Charge transfer with four strictly correlated electrons on 7 sites of a square lattice

A finite lattice model has four electrons, at most one per site. The sites are A (0,0), B (1,0), C (4,0), D (4,1), E (3,2), F (4,2), G (4,3):

  A B     C
          D
        E F
          G

The gate-screened pair energy 200(1/r − 1/√(r² + 4)) is rounded to w = 111, 60, 29, 23, 13, 11, 10, 7, 5, 5, 5, 4, 3 at squared distances r² = 1, 2, 4, 5, 8, 9, 10, 13, 16, 17, 18, 20, 25. For 0 ≤ x ≤ 0.7 the mean occupations are ρ = A x, B 0.5, C 0.6, D 0.7, E 1 − x, F 0.9 − x, G 0.3 + x. A plan is a mixture of configurations (lists of occupied sites) with these means, and V(x) is the least mean repulsion of any plan.

The pair energies are
    B  C   D  E   F   G
A 111  5   5  7   4   3
B     11  10 13   7   5
C        111 23  29  11
D            60 111  29
E               111  60
F                   111

Lower bounds. For a potential u on the sites, let c be the least of repulsion minus summed u over the 35 configurations. Averaging over a plan gives V(x) ≥ c + Σ u_i ρ_i(x), a line of slope u_A + u_G − u_E − u_F. Each u below is optimal at the stated x, and a configuration that attains c is in brackets.
1. At x = 0, u = (0, 15, 148, 266, 209, 317, 166) has c = 179 − 674 = −495 (ACEF) and Σuρ = 826.6 − 360x, so V ≥ 331.6 − 360x.
2. At x = 0.7, u = (0, 13, 14, 69, 14, 66, 7) has c = 167 − 93 = 74 (ABCF) and Σuρ = 138.7 − 73x, so V ≥ 212.7 − 73x.
3. Lines 1 and 2 cross at x ≈ 0.41, where u = (0, 13, 130, 216, 130, 213, 112) has c = 265 − 559 = −294 (ACDF) and Σuρ = 591 − 231x, so V ≥ 297 − 231x.
4. Lines 1 and 3 cross at x ≈ 0.27, where u = (0, 15, 132, 250, 165, 261, 126) has c = 179 − 558 = −379 (ACEF) and Σuρ = 699.4 − 300x, so V ≥ 320.4 − 300x.
5. Lines 2 and 3 cross at x ≈ 0.53, where u = (0, 13, 30, 116, 30, 113, 12) has c = 248 − 242 = 6 (ABDF) and Σuρ = 241 − 131x, so V ≥ 247 − 131x.
6. Lines 1 and 4 cross at x ≈ 0.19, where u = (0, 15, 144, 262, 205, 313, 166) has c = 179 − 662 = −483 (ACEF) and Σuρ = 813.8 − 352x, so V ≥ 330.8 − 352x.
7. Lines 3 and 4 cross at x ≈ 0.34, where u = (0, 14, 131, 230, 144, 240, 125) has c = 265 − 601 = −336 (ACDF) and Σuρ = 644.1 − 259x, so V ≥ 308.1 − 259x.
8. Lines 2 and 5 cross at x ≈ 0.59, where u = (0, 13, 25, 106, 25, 103, 7) has c = 167 − 141 = 26 (ABCF) and Σuρ = 215.5 − 121x, so V ≥ 241.5 − 121x.
9. Lines 3 and 7 cross at x ≈ 0.40, where u = (0, 13, 130, 229, 143, 239, 125) has c = 265 − 598 = −333 (ACDF) and Σuρ = 640.4 − 257x, so V ≥ 307.4 − 257x.

Upper bounds. At both ends, and wherever the highest line changes, a plan attains it:
x = 0: 0.4 BDEF + 0.2 CDEF + 0.2 CEFG + 0.1 BCEF + 0.1 CDEG costs 0.4·312 + 0.2·445 + 0.2·345 + 0.1·194 + 0.1·294 = 331.6.
Lines 1 and 6, x = 0.8/8 = 0.1: 0.4 BDEF + 0.2 CDEG + 0.1 ACEF + 0.1 BCEF + 0.1 CDFG + 0.1 CEFG costs 0.4·312 + 0.2·294 + 0.1·179 + 0.1·194 + 0.1·402 + 0.1·345 = 295.6.
Lines 6 and 4, x = 10.4/52 = 0.2: 0.3 CDEG + 0.2 ACEF + 0.2 BDEF + 0.2 BDFG + 0.1 BCEF costs 0.3·294 + 0.2·179 + 0.2·312 + 0.2·273 + 0.1·194 = 260.4.
Lines 4 and 7, x = 12.3/41 = 0.3: 0.3 ACEF + 0.2 BDEG + 0.2 BDFG + 0.2 CDEG + 0.1 BCDF costs 0.3·179 + 0.2·177 + 0.2·273 + 0.2·294 + 0.1·279 = 230.4.
Lines 7 and 9, x = 0.7/2 = 0.35: 0.3 BDEG + 0.2 ACEF + 0.15 ACDF + 0.15 CDEG + 0.1 BCFG + 0.1 BDFG costs 0.3·177 + 0.2·179 + 0.15·265 + 0.15·294 + 0.1·174 + 0.1·273 = 217.45.
Lines 9 and 3, x = 10.4/26 = 0.4: 0.3 BDEG + 0.2 ACDF + 0.2 BCFG + 0.1 ACEF + 0.1 ADEG + 0.1 CDEG costs 0.3·177 + 0.2·265 + 0.2·174 + 0.1·179 + 0.1·164 + 0.1·294 = 204.6.
Lines 3 and 5, x = 50/100 = 0.5: 0.3 BDEG + 0.2 ACDG + 0.2 BCFG + 0.1 ACDF + 0.1 ACEF + 0.1 ADEG costs 0.3·177 + 0.2·164 + 0.2·174 + 0.1·265 + 0.1·179 + 0.1·164 = 181.5.
Lines 5 and 8, x = 5.5/10 = 0.55: 0.3 ACDG + 0.25 BDEG + 0.2 BCFG + 0.1 ACEF + 0.1 ADEG + 0.05 ABDF costs 0.3·164 + 0.25·177 + 0.2·174 + 0.1·179 + 0.1·164 + 0.05·248 = 174.95.
Lines 8 and 2, x = 28.8/48 = 0.6: 0.3 ACDG + 0.2 ADEG + 0.2 BCFG + 0.2 BDEG + 0.1 ABCF costs 0.3·164 + 0.2·164 + 0.2·174 + 0.2·177 + 0.1·167 = 168.9.
x = 0.7: 0.3 ACDG + 0.2 ABDG + 0.2 BCFG + 0.1 ACEG + 0.1 ADEG + 0.1 BDEG costs 0.3·164 + 0.2·163 + 0.2·174 + 0.1·109 + 0.1·164 + 0.1·177 = 161.6.
Mixing neighbouring plans attains it in between, so V is exact throughout. Its greatest sag below its end-to-end chord is 29.86, and relative to that the largest gap was 63% with 2 lines, 16% with 3, 11% with 4, 5.4% with 5 or 6, 1.4% with 7 and 0.31% with 8.

At a kink two potentials are optimal, so their difference stops a combination of counts n from fluctuating:
x | slope | in every optimal plan
0.1 | −360 → −352 | n(ABG) = 1
0.2 | −352 → −300 | 10n(AB) + 7n(CD) − 3n(F) = 14, and also n(CDF) = 2
0.3 | −300 → −259 | n(A) − 19n(D) − 20n(EF) = −39, and also n(AD) = 1
0.35 | −259 → −257 | n(AG) = 1
0.4 | −257 → −231 | n(ABC) − n(F) = 1
0.5 | −231 → −131 | n(AB) = 1
0.55 | −131 → −121 | n(AB) − n(DF) = 0
0.6 | −121 → −73 | 37n(DF) + 11n(CE) = 48
For any bias b between −231 and −131, V(x) − bx is least at x = 0.5.